Temple's bound for an excited level of Li₂H₇¹²⁺ as a piece of the square lattice

Nuclei 1–9, of charges 1, 1, 1, 3, 1, 1, 1, 3, 1, are fixed in the xy plane at (0,1), (1,0), (1,1), (1,2), (2,2), (3,0), (3,1), (3,2) and (4,1), in units of 0.6. An electron in ℝ³, at distances r₁, …, r₉ from them, has H = −½Δ − 1/r₁ − 1/r₂ − 1/r₃ − 3/r₄ − 1/r₅ − 1/r₆ − 1/r₇ − 3/r₈ − 1/r₉ in atomic units. We enclose the lowest level E that transforms like x under C₂v, about the centroid, from a trial function's mean ⟨H⟩ and variance σ².

Bounds are rounded outwards (lower ones down, upper ones up), and gaps come from the printed numbers. Each basis's ⟨H⟩ and Eckart's numerator are rounded up, and ρ and Eckart's denominator down.

The point group C₂v makes the sites within {1,9}, {2,6}, {3,7} and {4,8} equivalent. The distances, which the sums use unrounded, are
site | to 1,9 | to 2,6 | to 3,7 | to 4,8 | to 5 | others' charge/distance, summed
1 | 2.4 | 0.849, 1.90 | 0.6, 1.8 | 0.849, 1.90 | 1.34 | 10.2
2 | 0.849, 1.90 | 1.2 | 0.6, 1.34 | 1.2, 1.70 | 1.34 | 9.96
3 | 0.6, 1.8 | 0.6, 1.34 | 1.2 | 0.6, 1.34 | 0.849 | 13.9
4 | 0.849, 1.90 | 1.2, 1.70 | 0.6, 1.34 | 1.2 | 0.6 | 9.71
5 | 1.34 (×2) | 1.34 (×2) | 0.849 (×2) | 0.6 (×2) | – | 15.3

All trial functions below have E's symmetry. If ρ is at most the next level of that symmetry, then ⟨(H−E)(H−ρ)⟩ ≥ 0, so E ≥ ⟨H⟩ − σ²/(ρ − ⟨H⟩) once ⟨H⟩ < ρ. Birman–Schwinger with N Sturmian shells on each of the 9 sites and a bounded tail certifies these floors under the first three such levels:
N | lowest | second | third | time
2 | −20.5 | −14.4 | −12.6 | 60 ms
4 | −14.8 | −10.1 | −7.72 | 60 ms
6 | −13.9 | −9.36 | −7.05 | 0.2 s
8 | −13.7 | −9.22 | −6.95 | 0.4 s
11 | −13.61 | −9.167 | −6.918 | 3.2 s
So take ρ = −9.17.

As a first trial function u, add up
−e^(−1.5rᵢ²) + e^(−12rᵢ²) for i = 1, and its negative for i = 9;
−e^(−1.5rᵢ²) for i = 2, and its negative for i = 6;
3e^(−1.5rᵢ²) + 2e^(−12rᵢ²) for i = 3, and its negative for i = 7;
3e^(−1.5rᵢ²) + 10e^(−12rᵢ²) for i = 4, and its negative for i = 8.
With T = −½Δ and V = T − H, normalized u has ⟨T⟩ = 6.37, ⟨V⟩ = 19.42, ‖Tu‖² = 110.7, 2⟨Tu,Vu⟩ = 364.7 and ⟨V²⟩ = 464.7. So ⟨H⟩ is in [−13.05, −13.04] and σ² = ‖Hu‖² − ⟨H⟩² ≈ 110.7 − 364.7 + 464.7 − 170.2, from unrounded integrals, is at most 40.5, which gives E ≥ −13.05 − 40.5/3.87 ≥ −23.6.

Now give each site Gaussians with exponents 0.12×2.5ʲ, j = 0–32 for s, 0–16 for p, 0–7 for d and 2–5 for f, and keep their combinations of that symmetry; the interval integrals take 158 s. Temple uses the Ritz vector, and Lehmann's bound is Temple's maximized over the basis, which grows in j or in angular momentum, whichever gives the smaller σ². The split is the percentage of σ² within 0.03 of a site, from 0.03 to 0.3, and beyond 0.3 (uncertified).
basis | size | ⟨H⟩ | σ² ≤ | split | Temple | Lehmann | its gap/(−E)
s, j≤4 | 20 | −13.17 | 29.1 | 36/54/10 | −20.5 | −16.1 | 22%
s, j≤7 | 32 | −13.49 | 17.5 | 81/16/3 | −17.6 | −14.9 | 10%
s, j≤11 | 48 | −13.508 | 4.17 | 76/11/13 | −14.47 | −14.09 | 4.3%
s, j≤16 | 68 | −13.508 | 1.33 | 26/32/42 | −13.82 | −13.77 | 1.9%
sp, j≤16 | 221 | −13.5579 | 0.349 | 94/3/3 | −13.638 | −13.615 | 0.42%
sp, j≤21 | 241 | −13.5579 | 0.0557 | 61/19/20 | −13.571 | −13.570 | 0.089%
sp, j≤26 | 261 | −13.55794 | 0.0263 | 17/40/43 | −13.5640 | −13.5629 | 0.037%
spd, j≤26 | 365 | −13.558299 | 0.00474 | 75/11/14 | −13.55938 | −13.55926 | 0.0071%
spd, j≤32 | 389 | −13.558299 | 0.00159 | 24/33/43 | −13.55867 | −13.55857 | 0.0020%
spdf, j≤32 | 461 | −13.5583098 | 0.000491 | 48/21/31 | −13.558422 | −13.558410 | 0.00074%
In the last row Temple's bound is 0.000491/4.39 ≈ 0.00011 under ⟨H⟩, and beats the Sturmian floor −13.61.

Raising the top exponent from 279397 to 2.7×10⁷ divides σ² by 6.3 and lifts Temple's bound by 0.067, while the unrounded ⟨H⟩ moves by 4×10⁻⁸. A missing cusp costs variance in proportion to (charge × ψ)² at the site. The best ψ has |ψ| = 0.29 at {1,9}, |ψ| = 0.14 at {2,6}, |ψ| = 0.73 at {3,7}, |ψ| = 2.3 at {4,8} and |ψ| < 0.0001 at {5}, which, counting every site, predicts shares of <1%, <1%, 1%, 99% and <1%; within 0.03 of the sites, the row sp, j≤16 has <1%, <1%, 1%, 99% and <1%. In the row s, j≤7, Lehmann's vector cuts Temple's error, measured from −13.5583098, 3.0-fold although only 40% of it is the wanted state; 60% is the last row's second Ritz state, at −9.14.

Leaving out some of the 461 functions moves the two unrounded bounds as follows:
left out | ⟨H⟩ rises by | Lehmann falls by
j>11 | 4.1×10⁻⁵ | 0.21
exponents up to 0.3 | 3.9×10⁻⁷ | 1.3×10⁻⁶
p | 0.00086 | 0.016
d | 0.00016 | 0.0021
f | 1.0×10⁻⁵ | 0.00015
those on {1,9} | 0.00078 | 0.0057
those on {2,6} | 0.00016 | 0.0010
those on {3,7} | 0.0052 | 0.024
those on {4,8} | 0.26 | 0.25
those on {5} | 0.00016 | 0.0036

The second level's floor from N = 2, −14.4, is under E itself and can't serve as ρ. With ρ = −10.1 from N = 4, Temple's last gap would be 0.00014 in place of 0.00011. Lehmann's method with two levels under ρ = −6.92 gives E ≥ −13.558376. Its floor for the second level of this symmetry, with the second Ritz value, puts that level in [−9.137413, −9.137333], which is [4.42089, 4.42105] above E. By Eckart's inequality, at most (⟨H⟩ − E)/(ρ − E) ≤ 6.7×10⁻⁵/4.38 ≤ 1.6×10⁻⁵ of the last Ritz vector's squared norm lies outside the true state. Altogether −13.558376 ≤ E ≤ −13.5583098.